Frustrating spins 1/2 on an 8-site fragment of the kagome lattice

All 8 sites have spin s = 1/2. H = Σ J Sᵢ·Sⱼ over 10 bonds:
J = 4 on 3–4, 4–5, 5–6
J = 1 on 1–3, 2–5, 6–7, 7–8
J = x on 1–4, 4–6, 6–8
As x rises from 0, bound the first point x* at which the ground state's total spin changes.

Bounds are rounded outwards (lower ones down, upper ones up), and the intercepts and slopes of the states' lines are rounded up. Percentages come from the printed bounds.

Write H = A + xB. For x ≤ 0, Lieb–Mattis applies to the sublattices {1,2,4,6,8} and {3,5,7}, of spins 5×1/2 = 5/2 and 3×1/2 = 3/2, so S = 1. Let E be the lowest energy with S = 1, and F that of the other 4 sectors. Certified diagonalization (<0.1 s) gives, at x = 0:
S | multiplets | energy ≥ | slope ⟨B⟩ ≤
0 | 14 | −7.317 | 0.317
1 | 28 | −7.414 | 0.412
2 | 20 | −6.347 | 0.318
3 | 7 | −3.154 | 0.490
4 | 1 | 3.999 | 0.751

Split B into solvable pieces, with S(…) summing spins:
  S₆·S(4,8) ≥ −(1/2)×(1 + 1) = −1
  S₁·S₄ ≥ −(1/2)×(1/2 + 1) = −0.75
So B ≥ −1 − 0.75 = −1.75. By Weyl, F ≥ −7.317 − 1.75x while E's state at x = 0 gives E ≤ −7.413 + 0.412x, so x* ≥ 0.096/2.162 ≥ 0.0444.

E and F are concave, so they lie above their chords and below their states' lines ⟨A⟩ + x⟨B⟩. The spin holds while one of E's lines is under F's chords, and has changed once one of F's lines is under E's chords. A coarse scan first finds the spin changed at x = 1.5, so start there.
x = 1.5: E ≥ −7.055 with line −7.055 + 0.001x, and F ≥ −7.078 (S = 0) with line −6.987 − 0.06x.
  −7.413 + 0.412x minus F's chord is −0.096 at 0 and 0.283 at 1.5, so x* ≥ 1.5×0.096/0.379 ≥ 0.37.
  −6.987 − 0.06x minus E's chord is 0.427 at 0 and −0.022 at 1.5, so x* ≤ 1.5×0.427/0.449 ≤ 1.43.
x = 1: E ≥ −7.104 with line −7.288 + 0.186x, and F ≥ −7.094 (S = 0) with line −7.204 + 0.112x.
  −7.413 + 0.412x minus F's chord is −0.096 at 0 and 0.093 at 1, so x* ≥ 1×0.096/0.189 ≥ 0.50.
  −6.987 − 0.06x minus E's chord is 0.057 at 1 and −0.022 at 1.5, so x* ≤ 1 + 0.5×0.057/0.079 ≤ 1.37.
x = 0.8: E ≥ −7.147 with line −7.34 + 0.243x, and F ≥ −7.122 (S = 0) with line −7.251 + 0.163x.
  [0, 0.8] is safe: at worst, where two of E's lines meet at 0.073/0.169, −7.235 < −7.212.
  [0.8, 1] is safe: at worst, at 1, −7.102 < −7.094.
  −7.288 + 0.186x minus F's chord is −0.008 at 1 and 0.069 at 1.5, so x* ≥ 1 + 0.5×0.008/0.077 ≥ 1.05.
x = 1.2: E ≥ −7.073 with line −7.215 + 0.12x, and F ≥ −7.078 (S = 0) with line −7.139 + 0.052x.
  −7.288 + 0.186x minus F's chord is −0.008 at 1 and 0.0132 at 1.2, so x* ≥ 1 + 0.2×0.008/0.0212 ≥ 1.075.
  −7.139 + 0.052x minus E's chord is 0.017 at 1 and −0.0036 at 1.2, so x* ≤ 1 + 0.2×0.017/0.0206 ≤ 1.166.
x = 1.1: E ≥ −7.0866 with line −7.2551 + 0.1533x, and F ≥ −7.0841 (S = 0) with line −7.1749 + 0.0827x.
  [1, 1.1] is safe: at worst, at 1.1, −7.086 < −7.085.
  −7.2551 + 0.1533x minus F's chord is −0.00237 at 1.1 and 0.00686 at 1.2, so x* ≥ 1.1 + 0.1×0.00237/0.00923 ≥ 1.125.
  −7.1749 + 0.0827x minus E's chord is 0.00267 at 1.1 and −0.00266 at 1.2, so x* ≤ 1.1 + 0.1×0.00267/0.00533 ≤ 1.151.
x = 1.16: E ≥ −7.078 with line −7.2323 + 0.1332x, and F ≥ −7.0796 (S = 0) with line −7.1541 + 0.0643x.
  −7.2551 + 0.1533x minus F's chord is −0.00237 at 1.1 and 0.002328 at 1.16, so x* ≥ 1.1 + 0.06×0.00237/0.004698 ≥ 1.130.
  −7.1541 + 0.0643x minus E's chord is 0.00323 at 1.1 and −0.001512 at 1.16, so x* ≤ 1.1 + 0.06×0.00323/0.004742 ≤ 1.141.
x = 1.135: E ≥ −7.0814 with line −7.2421 + 0.1417x, and F ≥ −7.0813 (S = 0) with line −7.163 + 0.0721x.
  −7.2421 + 0.1417x minus F's chord is −0.00213 at 1.1 and 0.0000295 at 1.135, so x* ≥ 1.1 + 0.035×0.00213/0.0021595 ≥ 1.1345.
  −7.163 + 0.0721x minus E's chord is 0.0002335 at 1.135 and −0.001364 at 1.16, so x* ≤ 1.135 + 0.025×0.0002335/0.0015975 ≤ 1.1387.

So 1.1345 ≤ x* ≤ 1.1387. The width is 0.37% of the lower end, and Weyl's bound reached 3.9% of that end. To first order in x, S = 0 would cross at (−7.317 + 7.414)/(0.412 − 0.317) ≈ 1.02. Classical spins start to cant near 0.500. Further diagonalization finds a ground state with S = 0 at x = 1.15, 1.5, 2, 3 and 5; S = 1 at x = 10.